Weighted clusters for the SU(4) Heisenberg model on the kagome lattice with fully connected hexagons, J = (1, 1, 1)

SU(4) spins, each with four colours, sit on the infinite kagome lattice with fully connected hexagons. Its 2D cell has three sites (A1 to A3), and A2(0,−1) is A2 shifted by (0,−1) cells. Each cell's 15 bonds form three symmetry classes:
class 1, J₁ = 1: A1–A2, A1–A2(0,−1), A1–A3, A1–A3(1,−1), A2–A3, A2–A3(1,0) (making a connected net)
class 2, J₂ = 1: A1–A2(−1,0), A1–A2(1,−1), A1–A3(1,0), A1–A3(0,−1), A2–A3(0,1), A2–A3(1,−1) (second neighbours, making separate nets)
class 3, J₃ = 1: A1–A1(1,0), A2–A2(1,−1), A3–A3(0,1) (diameters of the hexagons, making chains)
H = Σ J Pᵢⱼ counts each bond once. Pᵢⱼ swaps two sites' colours. Bound the ground-state energy per site, e.

Bounds are rounded outwards (lower ones down, upper ones up), and a tiny safety margin can shift even round values. Gaps and percentages come from the printed numbers.

Let p₁, p₂, p₃ be the means of ⟨P⟩ over each class. Then e = 2p₁ + 2p₂ + p₃. The contents of Young diagrams with at most four rows show 4p₁ + 4p₂ + 2p₃ ≥ −3 on a ten-arm star. Multiplying by 0.5 gives e ≥ −1.5000.

Any state bounds e from above. These repeat a unit along the given cell vectors, perhaps with commuting or disjoint gates on top, so that interval arithmetic can evaluate them on the infinite lattice.
optimized unit | repeated by | e ≤
twelve unentangled spins | (2,−2) (1,1) | 0.5 + 10⁻⁶
three 8-site clusters | (2,−2) (1,3) | −0.4971
three 8-site clusters joined by twelve 2-site gates | (2,−2) (1,3) | −0.4971

For Anderson's cluster bound, spread one cell's total couplings, 6 for p₁, 6 for p₂ and 3 for p₃, over the matching terms in a cluster, to make an operator W. Averaged over its symmetry copies, ⟨W⟩ = 3e in the ground state, so e ≥ λ/3 for its lowest eigenvalue λ. The weights can be tuned, and other terms added with weights that cancel over equivalent places, since neither changes that average. These are five of 38 clusters tried with tuned weights, each the best trade-off of bound and simplicity in its size range, except IV, picked as a weaker contrast:
I, a 5-site simplex: A1, A3, A1(−1,0), A2(−1,0), A3(0,−1)
II, a 6-site simplex: A1, A3, A1(−1,0), A2(−1,0), A2(0,−1), A3(0,−1)
III, a tetrahedron with four of its 20 neighbours: A1, A2, A1(1,0), A2(1,−1), A3(1,0), A3(1,−1), A3, A3(2,−1)
IV, a class-3 bond with six of its 14 neighbours: A1, A1(1,0), A1(−1,0), A1(2,0), A3, A2(1,0), A2(0,−1), A3(2,−1)
V, a 5-site simplex with five of its 22 neighbours: A1, A3, A1(−1,0), A2(−1,0), A3(0,−1), A2(0,−1), A3(−1,0), A1(−1,1), A3(−1,1), A1(−2,1)

The table has certified lower bounds on e, with the number of free weights in brackets. The gap is from a row's best bound to the best trial state's energy, relative to 1.7471, that state's depth below the infinite-temperature energy 1.25.
cluster | sites | bonds by class | equal weights | tuned weights | added pair terms | added three-site terms | gap | seconds
I | 5 | 4+4+2 | −2.5001 | −2.5001 (3) | none free | −2.5001 (6) | 115% | 0.1
II | 6 | 6+6+3 | −1.6667 | none free | none free | none free | 67% | <0.1
III | 8 | 10+6+3 | −2.1237 | −1.6667 (4) | none free | −1.6667 (7) | 67% | 0.4
IV | 8 | 4+6+3 | −4.6140 | −4.1258 (2) | none free | none free | 208% | 0.3
V | 10 | 12+10+5 | −1.9614 | −1.5699 (13) | −1.5647 (17) | not run | 61% | 5
On V, tuned weights close 27% of the gap from −1.9614 and added pair terms 0.36%. The 6 sites of II beat the 8 of IV by 2.4591.

Number the sites of V from 1 to 10. Each row's terms share its weight evenly.
for | terms | equal weight | mean in a ground state of that W | tuned weight
p₁ | 1–2, 3–5 | 1 | 0.470 | 0.775
p₁ | 1–6, 5–6 | 1 | −0.003 | 0.639
p₁ | 2–4, 3–4 | 1 | 0.095 | 2.055
p₁ | 2–8, 3–7 | 1 | −0.080 | 0.344
p₁ | 4–7, 4–8 | 1 | 0.309 | 1.886
p₁ | 7–10, 8–9 | 1 | −0.951 | 0.301
p₂ | 1–4, 4–5 | 1.2 | −0.854 | 2.204
p₂ | 1–5 | 0.6 | −0.780 | 0.334
p₂ | 2–3 | 0.6 | −0.706 | 0.434
p₂ | 2–6, 3–6 | 1.2 | −0.842 | 0.772
p₂ | 4–9, 4–10 | 1.2 | 0.121 | 1.94
p₂ | 7–8 | 0.6 | −0.890 | 0.19
p₂ | 9–10 | 0.6 | −0.999 | 0.126
p₃ | 1–3, 2–5 | 1.2 | −0.322 | 0.779
p₃ | 4–6 | 0.6 | −0.458 | 1.725
p₃ | 7–9, 8–10 | 1.2 | −0.959 | 0.496
Equal weights let p₁ be −0.951 on 7–10 but 0.470 on the equivalent 1–2. Tuning gives these two terms the weights 0.15 and 0.39, and both means become −0.123 in a mixture of the tuned W's lowest states. For the Young diagrams [4,3,2,1], [3,3,2,2], [3,3,3,1], [4,2,2,2], [4,4,1,1], W's lowest levels are −4.7101, −4.7097, −4.7096, −4.5552, −4.4866, and no other sector goes below the least of them. With these rounded weights, interval Cholesky factorization proves W ≥ −4.7102, so e ≥ −1.5701. The table's −1.5699 comes from a separate certificate, with the weights tuned to seven decimals.

That optimum still tells apart operators that the lattice makes equivalent. Added terms equalize the set below, the best of up to four tried, using two of the four further free weights.
added terms | mean beforehand | weight
P on 1–7, 5–8 | 0.179 | −0.012
P on 2–10, 3–9 | 0.247 | 0.11
P on 6–7, 6–8 | −0.009 | −0.098
The 16 earlier weights are now 0.803, 0.596, 2.103, 0.289, 1.917, 0.292, 2.267, 0.352, 0.435, 0.755, 1.891, 0.176, 0.124, 0.813, 1.765, 0.422. With this rounding, W ≥ −4.6952, so e ≥ −1.5651, a gain of 0.005. The table's −1.5647 comes from a separate certificate, with all 17 free weights tuned to seven decimals.

No cluster here improves on the −1.5000 worked out above. So −1.5000 ≤ e ≤ −0.4971, which is 0.9971 to 2.0000 below the unentangled state's 0.5.
uncertified mean | optimum of cluster V | best trial state | difference × coefficient in e
p₁ | −0.1249 | −0.2626 | −0.2754
p₂ | −0.2084 | −0.0035 | 0.4098
p₃ | −0.8980 | 0.0352 | 0.9332
The last column adds up to 1.0676, which is cluster V's gap.

Reusing cluster II, without added terms, at other values of J₂ gives these bounds, beside its uncertified means:
J₂ | e ≥ | p₁ | p₂ | p₃
0.25 | −1.6667 | −0.56 | 0.00 | −0.56
0.5 | −1.6667 | −0.56 | 0.00 | −0.56
0.75 | −1.6667 | −0.56 | 0.00 | −0.56
1.25 | −2.1667 | 0.11 | −1.00 | 0.11
1.5 | −2.6667 | 0.11 | −1.00 | 0.11
2 | −3.6667 | 0.11 | −1.00 | 0.11
Used as a trial state at another J₂, the original ground state has energy e + (2p₂)(J₂ − 1), which can't be below that row's bound. Since e ≤ −0.4971, J₂ = 0.25 gives p₂ ≤ (−1.6667 + 0.4971)/(−1.5) ≤ 0.780.